How a Zeeman field on C2 polarizes the rest of nitroethylene

Nitroethylene, C₂H₃NO₂, is the planar all-trans zigzag CH₂–CH(NO₂), numbered 1 to 2 in that order, with N3(O4, O5) on C2. Its chain bonds lie in the yz plane at ±30° to +y, with the even atoms towards +z, and all its angles are 120°, with the zigzag continued by the NO₂ on C2. It has C1–C2 = 1.33, C2–N3 = 1.45, N3–O4 = 1.23 and C–H = 1.09 Å. Ĥ is the Coulomb Hamiltonian of 6 π electrons (32 more are frozen) in 5 orbitals: π₁² π₂² π₃² of Hartree–Fock (RHF) in cc-pVDZ, and the 2 virtual π combinations closest to the STO-3G space. Its rounded integrals define a finite-basis problem, not the continuum one. Energies are in Eh, with totals counted from E(RHF) = −281.519 Eh. The Fock levels are π₁ −0.714 (53% on N3), π₂ −0.441 (53% on O5), π₃ −0.435 (46% on C2), π₄ 0.111 (31% on N3) and π₅ 0.276 (40% on C2). Percentages are uncertified weights of orbitals on atoms and, below, of vectors in excitations i → a of the RHF determinant (only the largest are listed).

ψ is the lowest of 50 ¹A′ states (in Cs), with energy E₀. Let O_b be the π spin S_z on atom b, in Löwdin-orthogonalized projections of the valence STO-3G functions. Adding −εO_a to Ĥ, where a is C2, changes ⟨O_b⟩ by εR_b to first order. Bound R_b, first when b is O5. Bounds are rounded outwards. Widths are taken from the printed bounds; other table entries, intermediate steps and diagnostics use unrounded values.

As an exception, the self-response's ratio to the uncoupled one comes from the printed numbers. Its range is rounded outwards.

R_b = 2⟨f|K⁻¹|g⟩, where K = Ĥ − E₀, and f and g are O_aψ and O_bψ, both triplets. An untimed diagonalization, then verified, supplies ψ and the gap in K ⪰ Δ for each symmetry in which f has a part:
symmetry | states | lowest state | Δ | f consists of | ‖f‖ | ‖g‖ | ⟨f, g⟩
³A′ | 45 | 78% π₂ → π₄ | 0.156 | 66% π₃ → π₅ and 13% π₃ → π₄ | 0.4065 | 0.3679 | 0.0031

For any x and y, with residuals r = f − Kx and s = g − Ky, J = ⟨f, y⟩ + ⟨x, s⟩ is off by ⟨r|K⁻¹|s⟩. As ‖2K⁻¹ − 1/Δ‖ ≤ 1/Δ, R_b lies in 2J + (⟨r, s⟩ ± ‖r‖‖s‖)/Δ (Barnsley–Robinson). With x = y = 0 this is (0.003112 ± 0.4065×0.3679)/0.156 ≈ [−0.94, 0.98]. Taking x = f/ω, with f's mean excitation energy ω = 0.263, and y likewise, gives 0.0556 + (0.005484 ± 0.1806×0.1757)/0.156 ≈ [−0.12, 0.30]. Later rows make J stationary in larger spaces: the span of O_cψ over all atoms c, or excitations of the determinant. Widths are relative to the uncertified R_b = 0.0684.
x and y | dimension | ms | 2J | centre shift | ± | R_b | relative width | R_a
x = y = 0 | 0 | 0.5 | 0 | 0.02 | 0.959 | [−0.94, 0.98] | 2810% | [0.00, 2.12]
x ∝ f, y ∝ g | 1 | 0.4 | 0.056 | 0.035 | 0.203 | [−0.12, 0.30] | 614% | [1.25, 1.68]
span of all O_cψ | 4 | 0.8 | 0.0752 | −0.0109 | 0.0256 | [0.038, 0.090] | 76% | [1.397, 1.417]
singles | 6 | 0.6 | 0.056 | 0.049 | 0.789 | [−0.69, 0.90] | 2320% | [1.09, 2.91]
up to doubles | 24 | 0.5 | 0.049 | 0.06 | 0.763 | [−0.66, 0.88] | 2250% | [1.11, 2.96]
up to triples | 42 | 0.6 | 0.06835 | 0.00012 | 0.0006 | [0.0678, 0.0691] | 1.9% | [1.40172, 1.40186]

2J is no bound off the diagonal: it is too high in the row 'span of all O_cψ' and too low in 'x ∝ f, y ∝ g'. The 4 vectors made from the correlated ψ give an interval 30 times narrower than the 24 excitations of the determinant.

For all atoms, beside the uncertified sum over uncoupled RHF orbitals:
b | bonds from C2 | ⟨f, g⟩ | uncoupled | x ∝ f, y ∝ g | span of all O_cψ | up to triples | first of all the trial spaces to fix the sign
C2 | 0 | 0.1652 | 0.350 | [1.25, 1.68] | [1.397, 1.417] | [1.40172, 1.40186] | x ∝ f, y ∝ g
C1 | 1 | −0.1594 | −0.337 | [−1.58, −1.37] | [−1.471, −1.445] | [−1.45363, −1.45352] | x ∝ f, y ∝ g
N3 | 1 | −0.0099 | −0.013 | [−0.20, 0.01] | [−0.069, −0.052] | [−0.05989, −0.05976] | span of all O_cψ
O4 | 2 | 0.0010 | −0.001 | [−0.14, 0.28] | [0.020, 0.074] | [0.0425, 0.0438] | span of all O_cψ
O5 | 2 | 0.0031 | 0.001 | [−0.12, 0.30] | [0.038, 0.090] | [0.0678, 0.0691] | span of all O_cψ

The signs provably alternate with the number of bonds. By the best bounds on R_a, the self-response is 4.00 to 4.01 times the uncoupled one.